Two-sided bounds on the ionization energies of BeS

BeS has a bond of 1.75 Å, with z pointing from Be to S. Ĥ is the Coulomb Hamiltonian of 8 electrons (12 more are frozen) in 8 orbitals: 5σ² 6σ² 2π⁴ of Hartree–Fock (RHF) in cc-pVTZ, and the 4 virtual combinations closest to the ANO-RCC-MB space. Its rounded integrals define a finite-basis problem, not the continuum one. Energies are in eV, with totals counted from E(RHF) = −412.142 Eh. The Fock levels are 5σ −23.32 (76% on S), 6σ −11.28 (83% on S), 2π −9.11 (79% on S), 7σ −1.03 (94% on Be), 3π 3.65 (79% on Be) and 8σ 12.22 (64% on Be). Percentages are uncertified weights of orbitals on atoms and, below, of vectors in excitations i → a of the RHF determinant (only the largest are listed).

ψ is the lowest of 492 ¹A₁ states (in C₂v). Bound the vertical ionization energies I₁ ≤ I₂ ≤ …, counted within each symmetry, to ²B₂ and ²A₁ states of BeS⁺ in the same orbitals, with trial spaces of up to n + 1 holes and n particles (1h, 2h1p, …) and sharp floors under higher levels. Bounds are rounded outwards. Widths are taken from the printed bounds; other table entries, intermediate steps and diagnostics use unrounded values.

As exceptions, the intervals for I + ε and comparisons between bounds come from the printed numbers. In the tables, the Ritz value θ₁ is an upper bound, and so is rounded up.

A converged Temple bound fixes ψ's energy at −1.5147. Counted from there, Ritz values θ_j are upper bounds on I_j. Let W be the Gram matrix of their residuals, with W₁₁ = σ₁². Let β_m be level m + 1, rounded down after an untimed diagonalization and proved by a Cholesky factorization, so that I_(m+1) ≥ β_m. If θ_m < β_m, the eigenvalues of the m×m matrix θ_j δ_jk − W_jk/√((β_m − θ_j)(β_m − θ_k)) are lower bounds on I₁ to I_m (Lehmann; Temple for m = 1).

²B₂ has 588 states, beginning with 94% 2π hole, 76% 6σ 2π → 7σ, 51% 2π² → 3π and 47% 6σ 2π → 7σ, and β₁ = 13.90, β₂ = 14.82 and β₃ = 15.49. The bare 2π hole has θ = 9.110 + 1.515, and 37% of its variance is from 2h1p terms; its largest part is 15% 2π² → 3π. At 4h3p, θ₁ = 9.194, θ₂ = 13.938, W₁₁ = 0.4535, W₂₂ = 1.813 and |W₁₂| = 0.1267. Temple gives I₁ ≥ 9.194 − 0.4535/(13.90 − 9.194) ≈ 9.09. For m = 2 the diagonal is 9.194 − 0.4535/5.626 = 9.11 and 13.938 − 1.813/0.882 = 11.88, and the coupling 0.1267/√(5.626×0.882) = 0.0569, so I₁ ≥ 9.11 and I₂ ≥ 11.88.
space | size | ms | θ₁ | σ₁ | I₁ ≥ (m = 1) | I₁ ≥ (m = 2) | I₁ ≥ (m = 3) | I₂ without β₁
1h | 1 | 1 | 10.63 | 6.44 | −2.04 | – | – | –
2h1p | 17 | 2 | 9.75 | 3.82 | 6.23 | – | – | ≤ 16.94
3h2p | 103 | 4 | 9.33 | 2.38 | 8.08 | −11.57 | −7.98 | [8.35, 14.26]
4h3p | 294 | 9 | 9.195 | 0.673 | 9.098 | 9.112 | 9.119 | [12.53, 13.94]
5h4p | 485 | 29 | 9.189 | 0.275 | 9.172 | 9.174 | 9.176 | [13.75, 13.92]
6h5p | 571 | 38 | 9.1873 | 0.0595 | 9.1864 | 9.1866 | 9.1866 | [13.9003, 13.9077]
At 5h4p, m = 3 is 1.3 times as tight as Temple. At 3h2p, m = 2 is 17 times looser than Temple.

²A₁ has 616 states, beginning with 93% 6σ hole, 84% 2π² → 7σ, 80% 2π² → 7σ and 56% 6σ 2π → 3π, and β₁ = 13.05, β₂ = 13.73 and β₃ = 17.03. The bare 6σ hole has θ = 11.278 + 1.515, and 44% of its variance is from 2h1p terms; its largest part is 25% 6σ 2π² → 3π². At 2h1p, Temple gives I₁ ≥ 11.728 − 3.796²/(13.05 − 11.728) ≈ 0.8.
space | size | ms | θ₁ | σ₁ | I₁ ≥ (m = 1) | I₁ ≥ (m = 2) | I₁ ≥ (m = 3)
1h | 2 | 2 | 12.80 | 6.91 | −173 | – | –
2h1p | 22 | 3 | 11.73 | 3.80 | 0.83 | – | −146
3h2p | 112 | 4 | 11.34 | 2.68 | 7.13 | −8.59 | 9.93
4h3p | 308 | 10 | 11.18 | 0.861 | 10.77 | 10.72 | 11.04
5h4p | 504 | 32 | 11.165 | 0.317 | 11.110 | 11.124 | 11.146
6h5p | 594 | 41 | 11.1629 | 0.106 | 11.1568 | 11.1584 | 11.1609
At 6h5p, m = 3 is 3.0 times as tight as Temple. At 2h1p, m = 3 is 14 times looser than Temple.

The best bounds, including those from β, compare with Koopmans' theorem (ε is the Fock level, as rounded) as follows, for the distinct tabulated levels enclosed to within 2 eV:
state | largest part | I | width/I | Koopmans' −ε | I + ε
1 ²B₂ | 94% 2π hole | [9.1866, 9.1873] | 0.0076% | 9.11 | [0.0766, 0.0773]
1 ²A₁ | 93% 6σ hole | [11.1609, 11.1629] | 0.018% | 11.28 | [−0.1191, −0.1171]
2 ²B₂ | 76% 6σ 2π → 7σ | [13.9003, 13.9077] | 0.053% | – | –